Casimir bounds for a Heisenberg magnet on two fused hexagons

Site i has spin sᵢ and spin vector Sᵢ (ħ = 1). Enclose the lowest eigenvalue E₀ of
  (a) H = S₁·S₂ + S₁·S₆ + S₁·S₁₀ + S₂·S₃ + S₃·S₄ + S₄·S₅ + S₅·S₆ + S₆·S₇ + S₇·S₈ + S₈·S₉ + S₉·S₁₀, with all spins 5/2
  (b) H = S₁·S₂ + S₁·S₆ + S₁·S₁₀ + S₂·S₃ + S₃·S₄ + S₄·S₅ + S₅·S₆ + S₆·S₇ + S₇·S₈ + S₈·S₉ + S₉·S₁₀, with all spins 1/2
  (c) H = S₁·S₂ + S₁·S₆ + S₁·S₁₀ + S₂·S₃ + S₃·S₄ + S₄·S₅ + S₅·S₆ + S₆·S₇ + S₇·S₈ + S₈·S₉ + S₉·S₁₀, with spin 2 on sites 1 and 6; 3/2 on sites 2, 3, 4, 5, 7, 8, 9 and 10

Bounds are rounded outwards (lower ones down, upper ones up). Percentages come from the rounded numbers as printed.

(a) Giving each term its own lowest eigenvalue, E₀ ≥ −385/4. Larger blocks can do better, and the addition of angular momenta solves some of them.

If the spins of two groups of sites add up to p ≥ q, the scalar product of their spin vectors is at least −q(p + 1). Allowing stars (a site with some of its neighbours), write H as the sum of the left sides in
  S₂·(S₁ + S₃) ≥ −(5/2)·6 = −15
  S₄·(S₃ + S₅) ≥ −15
  S₆·(S₁ + S₅ + S₇) ≥ −(5/2)·(17/2) = −85/4
  S₈·(S₇ + S₉) ≥ −15
  S₁₀·(S₁ + S₉) ≥ −15
So E₀ ≥ −325/4 = −81.25.

For an upper bound, take the state with
  S₂ + S₆ + S₁₀ (spin 15/2) and S₁ coupled to spin 5 up, with scalar product −85/4 and ⟨S₁ᶻ⟩ = −25/12, ⟨S₂ᶻ⟩ = ⟨S₆ᶻ⟩ = ⟨S₁₀ᶻ⟩ = 85/36
  S₈ and S₇ + S₉ (spin 5) coupled to spin 5/2 down, with scalar product −15 and ⟨S₇ᶻ⟩ = ⟨S₉ᶻ⟩ = −15/7, ⟨S₈ᶻ⟩ = 25/14
  S₃ᶻ = S₅ᶻ = −5/2, S₄ᶻ = 5/2
In a group of sites at its largest spin p, Sᵢ acts as sᵢ/p times the group's spin, and an inner bond gives sᵢsⱼ. The moments follow from a rule: if spins p and q are coupled to total spin S with Sᶻ = S, the first has the mean z component [S(S+1) + p(p+1) − q(q+1)]/(2S + 2). A bond between separate factors of the state gives ⟨Sᵢᶻ⟩⟨Sⱼᶻ⟩. This gives ⟨H⟩ = −85/12 − 85/12 − 85/12 + (85/36)·(−5/2) + (−5/2)·(5/2) + (5/2)·(−5/2) + (−5/2)·(85/36) + (85/36)·(−15/7) − 15/2 − 15/2 + (−15/7)·(85/36) = −8905/126 ≤ −70.6746.

Hence −81.25 ≤ E₀ ≤ −70.6746, a gap of 15% of the trial energy's depth below the spectrum's mean (at 0).

(b) Term by term, E₀ ≥ −33/4.

Allowing stars, write H as the sum of the left sides in
  S₂·(S₁ + S₃) ≥ −(1/2)·2 = −1
  S₄·(S₃ + S₅) ≥ −1
  S₆·(S₁ + S₅ + S₇) ≥ −(1/2)·(5/2) = −5/4
  S₈·(S₇ + S₉) ≥ −1
  S₁₀·(S₁ + S₉) ≥ −1
So E₀ ≥ −21/4 = −5.25.

For an upper bound, take 2a + 2b + 2c + d, where a = (1,2)(3,4)(5,6)(7,8)(9,10), b = (1,6)(2,3)(4,5)(7,8)(9,10), c = (1,10)(2,3)(4,5)(6,7)(8,9), d = (1,2)(3,4)(5,10)(6,7)(8,9) are products of singlets (↑↓ − ↓↑)/√2. Between two of them, Sᵢ·Sⱼ is −3/4 or 3/4 times the overlap if their bonds link i to j in an odd or even number of steps, and otherwise 0. So
  ⟨a|H|a⟩ = (3/4)(−1 − 1 − 1 − 1 − 1) = −15/4
  ⟨a|b⟩ = 1/4, ⟨a|H|b⟩ = (3/16)(−1 − 1 − 1 − 1 − 1 − 1 − 1 − 1) = −3/2
  ⟨a|c⟩ = 1/16, ⟨a|H|c⟩ = (3/64)(−1 − 1 − 1 − 1 − 1 − 1 − 1 − 1 − 1 − 1 − 1) = −33/64
  ⟨a|d⟩ = 1/4, ⟨a|H|d⟩ = (3/16)(−1 − 1 − 1 − 1 − 1 − 1 − 1) = −21/16
  ⟨b|H|b⟩ = (3/4)(−1 − 1 − 1 − 1 − 1) = −15/4
  ⟨b|c⟩ = 1/4, ⟨b|H|c⟩ = (3/16)(−1 − 1 − 1 − 1 − 1 − 1 − 1 − 1) = −3/2
  ⟨b|d⟩ = 1/16, ⟨b|H|d⟩ = (3/64)(−1 − 1 − 1 − 1 − 1 − 1 − 1 − 1 − 1 − 1 − 1) = −33/64
  ⟨c|H|c⟩ = (3/4)(−1 − 1 − 1 − 1 − 1) = −15/4
  ⟨c|d⟩ = 1/4, ⟨c|H|d⟩ = (3/16)(−1 − 1 − 1 − 1 − 1 − 1 − 1) = −21/16
  ⟨d|H|d⟩ = (3/4)(−1 − 1 − 1 − 1) = −3
and ⟨H⟩ = [4·(−15/4) + 8·(−3/2) + 8·(−33/64) + 4·(−21/16) + 4·(−15/4) + 8·(−3/2) + 4·(−33/64) + 4·(−15/4) + 4·(−21/16) − 3]/[4 + 8·(1/4) + 8·(1/16) + 4·(1/4) + 4 + 8·(1/4) + 4·(1/16) + 4 + 4·(1/4) + 1] = −1419/316 ≤ −4.4905.

Hence −5.25 ≤ E₀ ≤ −4.4905, a gap of 17% of the trial energy's depth below the spectrum's mean (at 0). Numerically (uncertified) E₀ ≈ −4.7700, so the lower bound has 63% of the slack.

(c) Term by term, E₀ ≥ −93/2.

Allowing stars, write H as the sum of the left sides in
  S₂·(S₁ + S₃) ≥ −(3/2)·(9/2) = −27/4
  S₄·(S₃ + S₅) ≥ −(3/2)·4 = −6
  S₆·(S₁ + S₅ + S₇) ≥ −2·6 = −12
  S₈·(S₇ + S₉) ≥ −6
  S₁₀·(S₁ + S₉) ≥ −27/4
So E₀ ≥ −75/2 = −37.5.

For an upper bound, take the state with
  S₁ + S₇ + S₉ (spin 5) and S₂ + S₆ + S₈ + S₁₀ (spin 13/2) coupled to spin 3/2 down, with scalar product −75/2 and ⟨S₁ᶻ⟩ = 6/5, ⟨S₂ᶻ⟩ = ⟨S₈ᶻ⟩ = ⟨S₁₀ᶻ⟩ = −27/26, ⟨S₆ᶻ⟩ = −18/13, ⟨S₇ᶻ⟩ = ⟨S₉ᶻ⟩ = 9/10
  S₃ + S₅ (spin 3) and S₄ coupled to spin 3/2 up, with scalar product −6 and ⟨S₃ᶻ⟩ = ⟨S₅ᶻ⟩ = 6/5, ⟨S₄ᶻ⟩ = −9/10
This gives ⟨H⟩ = −45/13 − 60/13 − 45/13 + (−27/26)·(6/5) − 3 − 3 + (6/5)·(−18/13) − 45/13 − 135/52 − 135/52 − 135/52 = −8241/260 ≤ −31.6961.

Hence −37.5 ≤ E₀ ≤ −31.6961, a gap of 18% of the trial energy's depth below the spectrum's mean (at 0).